Counting the levels of a Coulomb potential with core polarization

In the continuum in three dimensions, H = −½∇² + V(r) in atomic units, with V(r) = −1/r − 3/(r² + 1)². For E = −0.01, −0.02 and −0.04, limit the number N(ℓ) of levels below E with angular momentum ℓ, and the total Σ(2ℓ + 1)N(ℓ).

Limits and their constants are rounded outwards to the digits shown (lower ones down, upper ones up), before being turned into whole counts. The tables' limits and the percentages come from the printed numbers.

In t = ln r, N(ℓ) counts the levels of −d²/dt² − q below −λ², where λ = ℓ + ½ and q = r²(E − V)/0.5. At E = −0.01, q = 2r − 0.02r² + 6r²/(1 + r²)², which peaks at r ≈ 50 and vanishes at 100. As q ≤ 50.01 ≤ 7.5², only ℓ ≤ 6 can count (Hardy). Each nodal interval needs its own share of ∫q₊^p dt, where q₊ = max(q, 0) (Bargmann for p = 1, otherwise Glaser–Martin–Grosse–Thirring):
∫q₊ dt ≈ 102.9997, times 1/2, gives N ≤ 51.4999/λ
∫q₊² dt ≈ 3354.0, times 3/16, gives N ≤ 628.9/λ³
∫q₊⁴ dt ≈ 5718800, times 945/8192, gives N ≤ 659800/λ⁷
∫√q₊ dt ≈ 23.255, times 2/π, gives N ≤ 14.81, as V is monotonic (Calogero–Cohn)
Solvable wells in t, with y ∝ r^b, give both limits. Morse's c + A(2y − y²) has ⌈(√A − √(λ² − c))/|b| − ½⌉ levels. A negative count means none. Interval arithmetic proves:
(a) Aimed at ℓ = 0, y = r/50 allows q ≥ 50(2y − y²), so N ≥ ⌈6.571 − λ⌉.
(b) Aimed at ℓ = 4, y = r/50 allows q ≤ 2.01 + 48(2y − y²), so N ≤ ⌈6.429 − √(λ² − 2.01)⌉ for λ² > 2.01.
(c) Aimed at ℓ = 0, y = (r/50)^(3/4) allows q ≤ 0.01 + 50(2y − y²), so N ≤ ⌈8.929 − 4√(λ² − 0.01)/3⌉.
The table has the three integral limits that depend on λ, which are to be rounded down, and the lettered ones, which are to be rounded up. Then come the range that all the limits prove, Calogero and Cohn's included, and the true N from a validated node count.
ℓ | p=1 | p=2 | p=4 | (a) | (b) | (c) | proved | N
0 | 102.9998 | 5040 | 84500000 | 6.07 | none | 8.28 | 7–9 | 7
1 | 34.4 | 187 | 38700 | 5.07 | 5.94 | 6.94 | 6 | 6
2 | 20.6 | 40.3 | 1090 | 4.07 | 4.37 | 5.60 | 5 | 5
3 | 14.8 | 14.7 | 103 | 3.07 | 3.23 | 4.27 | 4 | 4
4 | 11.5 | 6.91 | 17.7 | 2.07 | 2.16 | 2.94 | 3 | 3
5 | 9.37 | 3.79 | 4.34 | 1.07 | 1.12 | 1.60 | 2 | 2
6 | 7.93 | 2.30 | 1.35 | 0.07 | 0.09 | 0.27 | 1 | 1
The total, 140, is bracketed by 7 + 18 + 25 + 28 + 27 + 22 + 13 = 140 and 9 + 18 + 25 + 28 + 27 + 22 + 13 = 142. For ℓ ≤ 6, Bargmann alone allows 691, and all the integrals 324. Numerically, as λ rises from ½, N drops at λ ≈ 0.99, 1.78, 2.61, 3.58, 4.57, 5.57 and 6.57. These have Σλ ≈ 25.67 and Σλ³ ≈ 622.1, which are 50% and 99% of their Lieb–Thirring limits, 51.4999 and 628.9.

At E = −0.02, q = 2r − 0.04r² + 6r²/(1 + r²)², which peaks at r ≈ 25 and vanishes at 50.0. As q ≤ 25.01 ≤ 5.5², only ℓ ≤ 4 can count. The integrals are about 52.999, 853.07, 359330 and 16.753, so N ≤ 26.50/λ, 160.0/λ³, 41460/λ⁷ and 10.67.
(a) Aimed at ℓ = 0, y = r/25 allows q ≥ 25(2y − y²), so N ≥ ⌈4.500 − λ⌉.
(b) Aimed at ℓ = 3, y = r/25 allows q ≤ 2.01 + 23(2y − y²), so N ≤ ⌈4.296 − √(λ² − 2.01)⌉ for λ² > 2.01.
(c) Aimed at ℓ = 0, y = (r/25)^(3/4) allows q ≤ 0.01 + 25(2y − y²), so N ≤ ⌈37/6 − 4√(λ² − 0.01)/3⌉.
ℓ | p=1 | p=2 | p=4 | (a) | (b) | (c) | proved | N
0 | 53.0 | 1280 | 5310000 | 4.00 | none | 5.52 | 4–6 | 5
1 | 17.7 | 47.5 | 2430 | 3.00 | 3.81 | 4.18 | 3–4 | 4
2 | 10.6 | 10.3 | 67.93 | 2.00 | 2.24 | 2.84 | 2–3 | 3
3 | 7.58 | 3.74 | 6.45 | 1.00 | 1.10 | 1.51 | 1–2 | 2
4 | 5.89 | 1.76 | 1.11 | 0.00 | 0.03 | 0.17 | 0–1 | 1
The total, 55, is bracketed by 4 + 9 + 10 + 7 = 30 and 6 + 12 + 15 + 14 + 9 = 56.

At E = −0.04, q = 2r − 0.08r² + 6r²/(1 + r²)², which peaks at r ≈ 12 and vanishes at 25.0. As q ≤ 12.54 ≤ 4.5², only ℓ ≤ 3 can count. The integrals are about 27.995, 226.61, 23336 and 12.163, so N ≤ 13.998/λ, 42.49/λ³, 2692/λ⁷ and 7.75.
(a) Aimed at ℓ = 0, y = r/12 allows q ≥ 12(2y − y²), so N ≥ ⌈2.964 − λ⌉.
(b) Aimed at ℓ = 2, y = r/13 allows q ≤ 1.81 + 11(2y − y²), so N ≤ ⌈2.817 − √(λ² − 1.81)⌉ for λ² > 1.81.
(c) Aimed at ℓ = 0, y = (r/11)^(3/4) allows q ≤ 13(2y − y²), so N ≤ ⌈4.308 − 4λ/3⌉.
ℓ | p=1 | p=2 | p=4 | (a) | (b) | (c) | proved | N
0 | 27.996 | 340 | 345000 | 2.46 | none | 3.65 | 3–4 | 3
1 | 9.34 | 12.6 | 158 | 1.46 | 2.16 | 2.31 | 2–3 | 2
2 | 5.60 | 2.72 | 4.42 | 0.46 | 0.71 | 0.98 | 1 | 1
3 | 3.9995 | 0.992 | 0.42 | −0.54 | −0.41 | −0.35 | 0 | 0
The total, 14, is bracketed by 3 + 6 + 5 = 14 and 4 + 9 + 5 = 18.